How low can the lattice energy of rigid-ion NaGaO₂ be, over all crystal structures?

Ions are modelled as classical hard spheres with central point charges: Na⁺ of radius 1 Å, Ga³⁺ of radius 0.6 Å and O²⁻ of radius 1.4 Å. Two ions that don't overlap have the energy Z_i Z_j/r, with r in Å, so the unit is e²/(4πε₀ Å), about 14.4 eV. The radii only define a model, which needn't reproduce a real compound. Bound E₀, the infimum of the Ewald energy per formula unit over all periodic arrangements with the composition NaGaO₂, at any density and with any cell.

Bounds are rounded outwards (lower ones down, upper ones up), and the separate crystals' energies up. Gaps come from the printed bounds, as does the final percentage saved, which is rounded up.

Onsager spreads each charge over its ion's surface. By Newton's theorem no pair energy changes, and the total with the self-energies Z²/(2R) is a nonnegative field energy. So E₀ ≥ −(1/1 + 9/0.6 + 8/1.4)/2 ≈ −(1 + 15 + 5.7143)/2 ≥ −10.86. Shells of like sign may overlap, since that only lowers their repulsion. So the cations' shells can grow by δ if the anions' shrink by δ. The best δ solves 1/(1 + δ)² + 9/(0.6 + δ)² = 8/(1.4 − δ)², and δ = 0.44 gives E₀ ≥ −(1/1.44 + 9/1.04 + 8/0.96)/2 ≈ −(0.6944 + 8.6538 + 8.3333)/2 ≥ −8.85.

The contact distances are Na–Na 2, Na–Ga 1.6, Na–O 2.4, Ga–Ga 1.2, Ga–O 2, O–O 2.8, and the radius ratios are 0.71 and 0.43. Each structure type (or its antitype) below has its free parameters tuned within a range and is shrunk until ions touch. Only the nearest shells are listed.
type | O around Na | O around Ga | touching, to 0.5% | volume (Å³) | E, at most
α-NaFeO₂ (c/a = 6.04) | 6 at 2.41, 6 at 3.74 | 6 at 2.00, 6 at 3.49 | Na–O, Ga–O, O–O | 40.9 | −7.299
chalcopyrite (c/a = 2.02) | 4 at 2.40, 4 at 3.85 | 4 at 2.00, 4 at 4.07 | Na–O, Ga–O | 63.9 | −6.910
γ-LiFeO₂ (c/a = 1.84) | 6 at 2.40–2.41, 8 at 3.93 | 2 at 2.00, 4 at 2.40 | Na–O, Ga–O | 50.5 | −6.748
The first is R-3m (hexagonal axes) with a = 2.864 and c/a = 6.039, Na at (0, 0, 0), Ga at (0, 0, 1/2), O at (0, 0, 0.232). Separate crystals, (1/2) Na₂O (fluorite type, −2.099 each) + (1/2) Ga₂O₃ (corundum type, −12.260 each), give −7.179.
The α-NaFeO₂ type lies 1.551 above the better smearing bound. Overlapping shells account (from unrounded values) for under 0.1% (Na–Na), and field energy for the rest.

More generally, replace each pair energy by a smooth h_ij(r) that is no larger beyond contact. If the matrix of Fourier transforms ĥ_ij(k) is positive semidefinite, the sum of h over all pairs and self-pairs is a sum of squares over k, so E₀ ≥ −[h_NaNa(0) + h_GaGa(0) + 2h_OO(0)]/2. A semidefinite program takes h_ij as a Gaussian-smoothed pair energy plus a polynomial in r² times a Gaussian, and interval arithmetic verifies it. Its dual is the relaxed optimum, a set of neighbour shells (uncertified, and counted only above 0.02 neighbours) that no crystal need have. Gaps are relative to the best lattice energy found.
method | O touching Na | O touching Ga | h_NaNa(0), h_GaGa(0), h_OO(0) | lower bound | gap | seconds (per Gaussian width)
ionic radii | – | – | 1.000, 15.000, 2.857 | −10.86 | 49% | –
shifted radii | – | – | 0.694, 8.654, 4.167 | −8.85 | 21% | –
degree 3 | 2.89 | 8.73 | 0.5975, 6.9121, 4.1325 | −7.888 | 8.1% | 0.5
degree 7 | 2.29 | 7.91 | 0.559, 6.546, 4.153 | −7.706 | 5.6% | 0.98
degree 15 | 2.29 | 7.75 | 0.5613, 6.5526, 4.1193 | −7.677 | 5.2% | 1.6
degree 23 | 2.29 | 7.75 | 0.561, 6.548, 4.121 | −7.676 | 5.2% | 2.8
So −7.676 ≤ E₀ ≤ −7.299.

nearest shells | relaxed optimum | α-NaFeO₂ type
Na around Na | 2.59 at 3.80, 16.4 at 6.91 | 6 at 2.86, 6 at 4.96
Ga around Na | 2.76 at 3.39, 5.98 at 5.42 | 6 at 3.32, 6 at 4.39
O around Na | 2.29 at 2.40, 2.53 at 3.91 | 6 at 2.41, 6 at 3.74
Ga around Ga | 11.8 at 2.99, 1.9 at 3.82 | 6 at 2.86, 6 at 4.96
O around Ga | 7.75 at 2.00, 11.3 at 3.47 | 6 at 2.00, 6 at 3.49
O around O | 12.2 at 2.80, 10.2 at 4.19 | 3 at 2.80, 6 at 2.86
Without the hard cores between like charges, the bound falls to −7.890, and the optimum has O–O pairs at 2.50.

So forming NaGaO₂ from the separate crystals above can save at most 7.0% of their lattice energy.